BC₃²²⁺ as an irregular planar cluster: a lower bound from the local energy, built term by term

An electron moves around these fixed nuclei, with positions (x, y, z) in bohr:
  1: charge 5 at (−0.18, 0.25, 0)
  2: charge 6 at (−0.23, −0.16, 0)
  3: charge 6 at (0.03, 0, 0)
  4: charge 6 at (0.3, 0.02, 0)
E is the ground-state energy. In atomic units, without the constant repulsion between the nuclei, H = −∇²/2 + V, where V is the sum over the nuclei of −(charge)/(distance from the nucleus). Write Δ for ∇².
A variational calculation with many Gaussians gives E ≈ −74.61 (computed). The task is to prove a lower bound without a basis set.

Terms that are alike share a coefficient, and are written as sums:
  Σ is over all the nuclei
  Σ_A is over nucleus 1
  Σ_B is over nucleus 2
  Σ_C is over nucleus 3
  Σ_D is over nucleus 4
  Σ_K is over the pair (3, 4), 0.27 apart
  Σ_L is over the pair (2, 3), 0.31 apart
  Σ_M is over the pair (1, 3), 0.33 apart
  Σ_N is over the pair (1, 2), 0.41 apart
  Σ_T is over the triple (1, 2, 3)
Inside a sum, a, b and d are the electron's distances from the first, second and third nucleus. So |∇a| = 1 and Δa = 2/a, and c = ∇a·∇b is the cosine of the angle between the directions to the two nuclei. Also r² = x² + y² + z².

The local energy of φ = exp(−S) is
  W = Hφ/φ = V + ΔS/2 − |∇S|²/2.
For any state ψ, integration by parts gives ⟨ψ|H − W|ψ⟩ = ∫|∇ψ − ψ∇φ/φ|²/2 ≥ 0, so E ≥ inf W (Barta's inequality). Here S must be finite inside the region. It may have cusps, but no kink across a surface, which would add a delta function to W. W is concave in the coefficients of S, so optimizing them is a convex problem with one constraint for each configuration, and only a few constraints are active. Adding a multiple of f to S changes W at the rate Δf/2 − ∇S·∇f. It can raise the best bound by at most its coefficient times the sum of these rates, weighted by the active constraints' Lagrange multipliers. Limits are for ε → 0⁺. Where W diverges, the constraint is that its leading coefficient is not negative, and the rates are those of that coefficient. The rates use the printed coefficients. Multipliers and optimized values are only computed. The multipliers add up to 1, apart from those where W diverges, and negligible ones are left out. “Proved” means that W ≥ the bound was verified for all configurations by interval arithmetic on boxes, with 1/r as a coordinate far away, and with each pole bounded through its coefficient. Proved bounds are rounded down, and the gaps and their percentages come from the bounds and E as printed.

Start with S = α Σ_A(a) + β Σ_B(a) + γ Σ_C(a) + δ Σ_D(a), a product of orbitals on all the nuclei. W's poles at the nuclei must not be negative, so α ≥ 5, β ≥ 6, γ ≥ 6 and δ ≥ 6. But far away all the ∇a are parallel, so |∇S|² tends to at least 529, and the best bound is only −529/2. S needs each cusp only near its own nucleus.

Each new term comes from a scan of simple ones, with additive constants sized from the variational calculation. Every candidate in turn is added, with all the coefficients roughly optimized, and one is picked by how close its bound comes to the computed E, with a penalty for a long formula. The other candidates shown are sampled afterwards, favouring those that gain, but leaving out any that beat it or nearly tie. Pairs of the candidates shown are tried too, though some may be skipped. A pair is kept only if it looks clearly better than those tried that include the term picked and have no tiny coefficient. The search also tries dropping a term that it added earlier. These tries are reported only when they are adopted.

Round 1. About 410 candidates are tried for a term ηf, including these:
  f = ln(0.7 Σ_A(exp(−5a)) + Σ_B(exp(−5a)) + Σ_C(exp(−5a)) + Σ_D(exp(−5a))).
  f = Σ_M(1/(a² + b²)), Δf = Σ_M(−12/(a² + b²)² + 8a²/(a² + b²)³ + 8b²/(a² + b²)³ + 16abc/(a² + b²)³).
  f = 1/Σ(1/(0.3 + a)), for which, with m for the sum, ∇m = Σ((−1/(0.3 + a)²)∇a), Δm = Σ(2/(0.3 + a)³ − 2/(a(0.3 + a)²)) and Δf = 2|∇m|²/m³ − Δm/m².
  f = ln(Σ_A(exp(−6a)) + Σ_B(exp(−6a)) + 2 Σ_C(exp(−6a)) + Σ_D(exp(−6a))).
  f = Σ_K(ln(a² + b²)), Δf = Σ_K(12/(a² + b²) − 4a²/(a² + b²)² − 4b²/(a² + b²)² − 8abc/(a² + b²)²).
  f = ln(Σ(exp(−6a))), for which, with m for the sum, ∇m = Σ((−6 exp(−6a))∇a), Δm = Σ((36 − 12/a) exp(−6a)) and Δf = Δm/m − |∇m|²/m².
With all the coefficients optimized again:
  f | best η | bound
  ln(0.7 Σ_A(exp(−5a)) + Σ_B(exp(−5a)) + Σ_C(exp(−5a)) + Σ_D(exp(−5a))) | −1.5 | −78.7
  Σ_M(1/(a² + b²)) | no gain (meaning under about 1% of what is left to gain)
  1/Σ(1/(0.3 + a)) | 41 | −81.5
  ln(Σ_A(exp(−6a)) + Σ_B(exp(−6a)) + 2 Σ_C(exp(−6a)) + Σ_D(exp(−6a))) | −1.2 | −76.6
  Σ_K(ln(a² + b²)) | no gain
  ln(Σ(exp(−6a))) | −1.1 | −78.9
Keep ln(Σ_A(exp(−6a)) + Σ_B(exp(−6a)) + 2 Σ_C(exp(−6a)) + Σ_D(exp(−6a))), so that S = α Σ_A(a) + β Σ_B(a) + γ Σ_C(a) + δ Σ_D(a) + η ln(Σ_A(exp(−6a)) + Σ_B(exp(−6a)) + 2 Σ_C(exp(−6a)) + Σ_D(exp(−6a))).
With η = −1.24, δ = 1.2, γ = 0.08, β = 1.1 and α = 0.7, E ≥ −76.8 is proved, which leaves a gap of 2.2 to the computed E.
At the optimum, the active constraints are:
  (1) (0.017, 0.021, 0.119), 0.12 from nucleus 3: multiplier 0.86
  (2) (−0.28, −0.21, 0), 0.071 from nucleus 2: multiplier 0.08
  (3) (0.37, 0.02, 0), 0.070 from nucleus 4: multiplier 0.06

Round 2. About 370 candidates are tried for a term ζf, including these:
  f = ln(Σ_A(exp(−8a)) + Σ_B(exp(−8a)) + 10 Σ_C(exp(−8a)) + Σ_D(exp(−8a))).
  f = ln(Σ_A(exp(−12a)) + 5 Σ_B(exp(−12a)) + Σ_C(exp(−12a)) + Σ_D(exp(−12a))).
  f = x²y²/(0.1 + r²)², Δf = 2x²/(0.1 + r²)² + 2y²/(0.1 + r²)² − 44x²y²/(0.1 + r²)³ + 24r²x²y²/(0.1 + r²)⁴.
  f = ln(Σ_A(exp(−12a)) + Σ_B(exp(−12a)) + 30 Σ_C(exp(−12a)) + Σ_D(exp(−12a))).
  f = Σ_T(1/(a + b + d)).
  f = Σ_M((a − b)²), Δf = Σ_M(12 − 4a/b − 4b/a − 4c).
  f = Σ_L(1/(a² + b²)), Δf = Σ_L(−12/(a² + b²)² + 8a²/(a² + b²)³ + 8b²/(a² + b²)³ + 16abc/(a² + b²)³).
With all the coefficients optimized again:
  f | rates at (1), (2), (3) | weighted sum | best ζ | bound
  ln(Σ_A(exp(−8a)) + Σ_B(exp(−8a)) + 10 Σ_C(exp(−8a)) + Σ_D(exp(−8a))) | −6.4, 13, 18 | −3.4 | −0.22 | −76.15
  ln(Σ_A(exp(−12a)) + 5 Σ_B(exp(−12a)) + Σ_C(exp(−12a)) + Σ_D(exp(−12a))) | 18, −46, −40 | 9.4 | 0.012 | −76.59
  x²y²/(0.1 + r²)² | 0.053, −6.3, 2.4 | −0.31 | no gain
  ln(Σ_A(exp(−12a)) + Σ_B(exp(−12a)) + 30 Σ_C(exp(−12a)) + Σ_D(exp(−12a))) | −13, 13, 27 | −8.5 | −0.080 | −76.10
  Σ_T(1/(a + b + d)) | 5.5, 22, 12 | 7.2 | 0.024 | −76.59
  Σ_M((a − b)²) | 1.7, 0.76, −0.0070 | 1.5 | 0.47 | −76.25
  Σ_L(1/(a² + b²)) | 170, 400, 81 | 180 | 0.00050 | −76.59
Keep ln(Σ_A(exp(−12a)) + Σ_B(exp(−12a)) + 30 Σ_C(exp(−12a)) + Σ_D(exp(−12a))), so that S = α Σ_A(a) + β Σ_B(a) + γ Σ_C(a) + δ Σ_D(a) + η ln(Σ_A(exp(−6a)) + Σ_B(exp(−6a)) + 2 Σ_C(exp(−6a)) + Σ_D(exp(−6a))) + ζ ln(Σ_A(exp(−12a)) + Σ_B(exp(−12a)) + 30 Σ_C(exp(−12a)) + Σ_D(exp(−12a))).
With ζ = −0.08, η = −1.13, δ = 1.2, γ = −0.38, β = 1.12 and α = 0.75, E ≥ −76.15 is proved, which leaves a gap of 1.5.
At the optimum, the active constraints are:
  (1) (0.043, 0.046, 0.116), 0.13 from nucleus 3: multiplier 0.48
  (2) (−0.2, −0.08, 0.12), 0.15 from nucleus 2: multiplier 0.27
  (3) (−0.16, −0.03, 0.12), 0.19 from nucleus 2: multiplier 0.13
  (4) (0.35, −0.04, 0.03), 0.084 from nucleus 4: multiplier 0.12
  (5) (0.03 + ε, 0, 0), on nucleus 3: εW → γ − 4.8η − 12ζ − 6 (to three digits), multiplier 0.91

Round 3. About 350 candidates are tried for a term κf, including these:
  f = ln(0.03 Σ_A(exp(−6a)) + Σ_B(exp(−6a)) + Σ_C(exp(−6a)) + Σ_D(exp(−6a))).
  f = Σ_D(a²/(0.2 + a)), Δf = Σ_D(6/(0.2 + a) − 6a/(0.2 + a)² + 2a²/(0.2 + a)³).
  f = Σ_A(1/(0.03 + a²)), Δf = Σ_A(8a²/(0.03 + a²)³ − 6/(0.03 + a²)²).
  f = Σ_N(ln(0.03 + ab)), Δf = Σ_N(2a/(b(0.03 + ab)) + 2b/(a(0.03 + ab)) + 2c/(0.03 + ab) − a²/(0.03 + ab)² − b²/(0.03 + ab)² − 2abc/(0.03 + ab)²).
  f = Σ_D(a²/(0.5 + a)), Δf = Σ_D(6/(0.5 + a) − 6a/(0.5 + a)² + 2a²/(0.5 + a)³).
With all the coefficients optimized again:
  f | rates at (1), (2), (3), (4), (5) | weighted sum | best κ | bound
  ln(0.03 Σ_A(exp(−6a)) + Σ_B(exp(−6a)) + Σ_C(exp(−6a)) + Σ_D(exp(−6a))) | 2.9, 1.0, 4.3, −4.7, −4.4 | −2.3 | −0.25 | −75.82
  Σ_D(a²/(0.2 + a)) | 1.5, −2.4, −2.2, 3.3, 0 | 0.18 | 0.32 | −76.06
  Σ_A(1/(0.03 + a²)) | 66, 86, 79, 76, 0 | 74 | 0.0029 | −75.92
  Σ_N(ln(0.03 + ab)) | −4.5, 2.0, 4.8, −22, 0 | −3.6 | −0.046 | −75.98
  Σ_D(a²/(0.5 + a)) | 1.35, −1.83, −1.58, 2.06, 0 | 0.20 | 0.30 | −76.07
Keep ln(0.03 Σ_A(exp(−6a)) + Σ_B(exp(−6a)) + Σ_C(exp(−6a)) + Σ_D(exp(−6a))), so that S = α Σ_A(a) + β Σ_B(a) + γ Σ_C(a) + δ Σ_D(a) + η ln(Σ_A(exp(−6a)) + Σ_B(exp(−6a)) + 2 Σ_C(exp(−6a)) + Σ_D(exp(−6a))) + ζ ln(Σ_A(exp(−12a)) + Σ_B(exp(−12a)) + 30 Σ_C(exp(−12a)) + Σ_D(exp(−12a))) + κ ln(0.03 Σ_A(exp(−6a)) + Σ_B(exp(−6a)) + Σ_C(exp(−6a)) + Σ_D(exp(−6a))).
With κ = −0.25, ζ = −0.13, η = −0.8, δ = 1.2, γ = −0.5, β = 1.1 and α = 0.82, E ≥ −75.85 is proved, which leaves a gap of 1.2.
At the optimum, the active constraints are:
  (1) (−0.11, 0.06, 0.13), 0.20 from nucleus 3: multiplier 0.52
  (2) (0.05, −0.04, 0.1), 0.11 from nucleus 3: multiplier 0.26
  (3) (0.32, −0.07, 0), 0.092 from nucleus 4: multiplier 0.22
  (4) (0.03 + ε, 0, 0), on nucleus 3: εW → γ − 4.8η − 12ζ − 4.41κ − 6 (to three digits), multiplier 1

Round 4. About 330 candidates are tried for a term νf, including these:
  f = Σ_B(ln(0.01 + a²)), Δf = Σ_B(6/(0.01 + a²) − 4a²/(0.01 + a²)²).
  f = Σ_K(ln(0.03 + (a − b)²)), Δf = Σ_K(4(a − b)/(a(0.03 + (a − b)²)) − 4(a − b)/(b(0.03 + (a − b)²)) + 4(1 − c)/(0.03 + (a − b)²) + 8(a − b)²(c − 1)/(0.03 + (a − b)²)²).
  f = Σ_B(ln(0.03 + a²)), Δf = Σ_B(6/(0.03 + a²) − 4a²/(0.03 + a²)²).
  f = Σ_L(ln(0.01 + ab)), Δf = Σ_L(2a/(b(0.01 + ab)) + 2b/(a(0.01 + ab)) + 2c/(0.01 + ab) − a²/(0.01 + ab)² − b²/(0.01 + ab)² − 2abc/(0.01 + ab)²).
  f = √(0.1 + r²), Δf = 3/√(0.1 + r²) − r²/((0.1 + r²)√(0.1 + r²)).
  f = 1/Σ(a), for which, with m for the sum, ∇m = Σ((1)∇a), Δm = Σ(2/a) and Δf = 2|∇m|²/m³ − Δm/m².
  f = Σ_N(ln(a + b)), Δf = Σ_N(2/(a(a + b)) + 2/(b(a + b)) − 2(1 + c)/(a + b)²).
With all the coefficients optimized again:
  f | rates at (1), (2), (3), (4) | weighted sum | best ν | bound
  Σ_B(ln(0.01 + a²)) | −3.1, −2.1, −13, 0 | −5.0 | −0.023 | −75.73
  Σ_K(ln(0.03 + (a − b)²)) | −7.2, 0.44, −44, −5.2 | −19 | −0.0084 | −75.71
  Σ_B(ln(0.03 + a²)) | 0.42, 0.30, −12, 0 | −2.3 | −0.054 | −75.73
  Σ_L(ln(0.01 + ab)) | −16, −10, −23, 31 | 15 | 0.0023 | −75.81
  √(0.1 + r²) | 0.54, 1.8, −2.4, 0 | 0.22 | 1.2 | −75.66
  1/Σ(a) | 2.7, 1.3, 7.4, −1.2 | 2.2 | 0.13 | −75.63
  Σ_N(ln(a + b)) | 5.7, −4.0, −9.7, 0 | −0.21 | no gain
Keep 1/Σ(a), so that S = α Σ_A(a) + β Σ_B(a) + γ Σ_C(a) + δ Σ_D(a) + η ln(Σ_A(exp(−6a)) + Σ_B(exp(−6a)) + 2 Σ_C(exp(−6a)) + Σ_D(exp(−6a))) + ζ ln(Σ_A(exp(−12a)) + Σ_B(exp(−12a)) + 30 Σ_C(exp(−12a)) + Σ_D(exp(−12a))) + κ ln(0.03 Σ_A(exp(−6a)) + Σ_B(exp(−6a)) + Σ_C(exp(−6a)) + Σ_D(exp(−6a))) + ν/Σ(a).
With ν = 0.13, κ = −0.26, ζ = −0.13, η = −0.82, δ = 1.2, γ = −0.47, β = 1.16 and α = 0.88, E ≥ −75.67 is proved, which leaves a gap of 1.1.
At the optimum, the active constraints are:
  (1) (−0.105, 0.064, 0.082), 0.17 from nucleus 3: multiplier 0.46
  (2) (0.34, −0.09, 0), 0.12 from nucleus 4: multiplier 0.33
  (3) (0.06, −0.036, 0.068), 0.083 from nucleus 3: multiplier 0.21
  (4) (0.03 + ε, 0, 0), on nucleus 3: εW → γ − 4.8η − 12ζ − 4.41κ − 1.23ν − 6 (to three digits), multiplier 0.31

Round 5. About 320 candidates are tried for a term τf, including these:
  f = x/(0.1 + r²), Δf = 8r²x/(0.1 + r²)³ − 10x/(0.1 + r²)².
  f = Σ_T(abd/(a + b + d)²).
  f = Σ_M(ln(a² + b²)), Δf = Σ_M(12/(a² + b²) − 4a²/(a² + b²)² − 4b²/(a² + b²)² − 8abc/(a² + b²)²).
  f = Σ_M((a − b)²/(a + b)²), Δf = Σ_M(4(a − b)/(a(a + b)²) − 4(a − b)/(b(a + b)²) + 4(1 − c)/(a + b)² − 4(a − b)²/(a(a + b)³) − 4(a − b)²/(b(a + b)³) + 12(1 + c)(a − b)²/(a + b)⁴).
  f = ln(Σ_A(exp(−5a)) + 10 Σ_B(exp(−5a)) + Σ_C(exp(−5a)) + Σ_D(exp(−5a))).
  f = Σ_N(a/(0.2 + b)), Δf = Σ_N(2/(a(0.2 + b)) − 2a/(b(0.2 + b)²) − 2c/(0.2 + b)² + 2a/(0.2 + b)³).
With all the coefficients optimized again:
  f | rates at (1), (2), (3), (4) | weighted sum | best τ | bound
  x/(0.1 + r²) | 47, −10, −38, 0 | 10 | 0.016 | −75.51
  Σ_T(abd/(a + b + d)²) | −0.36, −0.69, 0.45, 0.25 | −0.22 | −2.3 | −75.32
  Σ_M(ln(a² + b²)) | 48, −29, −8.4, 0 | 11 | 0.039 | −75.40
  Σ_M((a − b)²/(a + b)²) | 22, 2.5, −3.9, −12 | 6.4 | 0.015 | −75.59
  ln(Σ_A(exp(−5a)) + 10 Σ_B(exp(−5a)) + Σ_C(exp(−5a)) + Σ_D(exp(−5a))) | −5.4, 17, −4.0, −1.4 | 1.9 | 0.10 | −75.52
  Σ_N(a/(0.2 + b)) | 15, −5.3, −3.9, 0 | 4.3 | 0.055 | −75.47
Keep Σ_T(abd/(a + b + d)²), so that S = α Σ_A(a) + β Σ_B(a) + γ Σ_C(a) + δ Σ_D(a) + η ln(Σ_A(exp(−6a)) + Σ_B(exp(−6a)) + 2 Σ_C(exp(−6a)) + Σ_D(exp(−6a))) + ζ ln(Σ_A(exp(−12a)) + Σ_B(exp(−12a)) + 30 Σ_C(exp(−12a)) + Σ_D(exp(−12a))) + κ ln(0.03 Σ_A(exp(−6a)) + Σ_B(exp(−6a)) + Σ_C(exp(−6a)) + Σ_D(exp(−6a))) + ν/Σ(a) + τ Σ_T(abd/(a + b + d)²).
With τ = −2.3, ν = 0.23, κ = −0.23, ζ = −0.09, η = −0.953, δ = 1.023, γ = 0.19, β = 1.034 and α = 0.833, E ≥ −75.35 is proved, which leaves a gap of 0.74.
At the optimum, the active constraints with the largest multipliers, apart from those where W diverges, are:
  (1) (0.12, −0.14, 0), 0.17 from nucleus 3: multiplier 0.25
  (2) (−0.12, 0.08, 0), 0.17 from nucleus 3: multiplier 0.25
  (3) (0.11, 0.1, 0), 0.13 from nucleus 3: multiplier 0.14
  (4) (−0.11, 0.06, 0.15), 0.21 from nucleus 3: multiplier 0.13

Round 6. About 310 candidates are tried for a term ξf, including these:
  f = ln(10 Σ_A(exp(−6a)) + Σ_B(exp(−6a)) + Σ_C(exp(−6a)) + Σ_D(exp(−6a))).
  f = ln(0.01 + r²), Δf = 6/(0.01 + r²) − 4r²/(0.01 + r²)².
  f = Σ_N(a/(0.2 + b)).
  f = x²/(0.03 + r²)², Δf = 2/(0.03 + r²)² − 28x²/(0.03 + r²)³ + 24r²x²/(0.03 + r²)⁴.
With all the coefficients optimized again:
  f | best ξ | bound
  ln(10 Σ_A(exp(−6a)) + Σ_B(exp(−6a)) + Σ_C(exp(−6a)) + Σ_D(exp(−6a))) | −0.043 | −75.21
  ln(0.01 + r²) | −0.012 | −75.17
  Σ_N(a/(0.2 + b)) | 0.016 | −75.31
  x²/(0.03 + r²)² | −0.00037 | −75.28
Keep ln(0.01 + r²), so that S = α Σ_A(a) + β Σ_B(a) + γ Σ_C(a) + δ Σ_D(a) + η ln(Σ_A(exp(−6a)) + Σ_B(exp(−6a)) + 2 Σ_C(exp(−6a)) + Σ_D(exp(−6a))) + ζ ln(Σ_A(exp(−12a)) + Σ_B(exp(−12a)) + 30 Σ_C(exp(−12a)) + Σ_D(exp(−12a))) + κ ln(0.03 Σ_A(exp(−6a)) + Σ_B(exp(−6a)) + Σ_C(exp(−6a)) + Σ_D(exp(−6a))) + ν/Σ(a) + τ Σ_T(abd/(a + b + d)²) + ξ ln(0.01 + r²).
With ξ = −0.012, τ = −2.5, ν = 0.21, κ = −0.23, ζ = −0.09, η = −0.963, δ = 1.05, γ = 0.17, β = 1.046 and α = 0.833, E ≥ −75.19 is proved, which leaves a gap of 0.58.

In all, S = 0.833 Σ_A(a) + 1.046 Σ_B(a) + 0.17 Σ_C(a) + 1.05 Σ_D(a) − 0.963 ln(Σ_A(exp(−6a)) + Σ_B(exp(−6a)) + 2 Σ_C(exp(−6a)) + Σ_D(exp(−6a))) − 0.09 ln(Σ_A(exp(−12a)) + Σ_B(exp(−12a)) + 30 Σ_C(exp(−12a)) + Σ_D(exp(−12a))) − 0.23 ln(0.03 Σ_A(exp(−6a)) + Σ_B(exp(−6a)) + Σ_C(exp(−6a)) + Σ_D(exp(−6a))) + 0.21/Σ(a) − 2.5 Σ_T(abd/(a + b + d)²) − 0.012 ln(0.01 + r²)
gives E ≥ −75.19. The gap is 0.78% of the binding energy, −E.